A particle in a convex triangle

The vertices are A(0, 0), B(4, 1) and C(1, 4). Bound the lowest eigenvalue λ of the continuum −∇² with hard walls.

Bounds are rounded outwards (lower ones down, upper ones up), and mean energies are rounded up. Gaps come from the printed bounds.

Each side has a linear function d that vanishes on it, and a point's distance from it is d/|∇d|.

side | function | length | value at (3/2, 3/2) | length/distance
AB | d₁ = 4y − x | √17 | 9/2 | 34/9
BC | d₂ = 5 − x − y | 3√2 | 2 | 3
CA | d₃ = 4x − y | √17 | 9/2 | 34/9

The area is S = 7.5, the perimeter P = 12.489, and the last column adds up to Q = 10.556. As d₁ + 3d₂ + d₃ = 15, the inradius is R ≤ 15/(√17 + 3√2 + √17) ≤ 1.202. With j = 2.4048255… the first zero of J₀, the classical inequalities for convex regions give:

name | inequality | bound
Hersch | λ ≥ (π/2R)² | 1.707
Makai | λ ≥ (πP/4S)² | 1.710
Faber–Krahn | λ ≥ πj²/S | 2.422
Pólya–Szegő | λ ≤ j²Q/2S | 4.070
Pólya | λ ≤ (πP/2S)² | 6.842

Next, |∇ψ|² = (1/16)(∂xψ − 3∂yψ)² + (3/8)(∂xψ + ∂yψ)² + (1/16)(3∂xψ − ∂yψ)². The longest chords in these directions are (15/13)×(1, −3) (between C and (28/13, 7/13)), (5/2)×(1, 1) (between A and (5/2, 5/2)) and (15/13)×(3, −1) (between B and (7/13, 28/13)). On a chord t×v, the squared derivative along v costs at least π²/t², so λ ≥ π²(169/3600 + 3/50 + 169/3600) ≥ 1.518.

Barta's bound is the infimum of −∇²φ/φ for a positive φ. With φ = d₁ d₂ d₃ that ratio is

6/(d₁d₂) + 16/(d₁d₃) + 6/(d₂d₃).

Exact Bernstein coefficients on 12 triangles show it to be at least 2.07. At (1.6, 1.6), where d = (4.8, 1.8, 4.8), it is 2.083. This bound is below Faber–Krahn's.

Crouzeix–Raviart elements prove λ₂ ≥ 6.96, so Temple's bound is mean − variance/(6.96 − mean). The trial states are d₁d₂d₃ times a polynomial. The mean energy and variance below belong to the polynomial that is best for Temple, and Rayleigh's upper bound has its own.

degree | terms | mean | variance | Temple | Rayleigh | gap/Rayleigh | time
0 | 1 | 3.236 | 4.50 | 2.027 | 3.236 | 37% | 5 ms
1 | 3 | 3.235 | 4.475 | 2.033 | 3.235 | 37% | 6 ms
2 | 6 | 3.046 | 0.059 | 3.030 | 3.043 | 0.43% | 7 ms
4 | 15 | 3.0402341 | 0.000324 | 3.040151 | 3.040220 | 0.0023% | 10 ms
6 | 28 | 3.0402152 | 3.0×10⁻⁶ | 3.0402144 | 3.0402152 | 2.6×10⁻⁵% | 20 ms
8 | 45 | 3.040215095 | 3.9×10⁻⁷ | 3.0402149 | 3.040215094 | 6.4×10⁻⁶% | 30 ms

Lehmann–Goerisch with 331 quintic finite-element functions gives 3.04021503 ≤ λ ≤ 3.04021517. Rayleigh's 3.040215094 remains the best upper bound.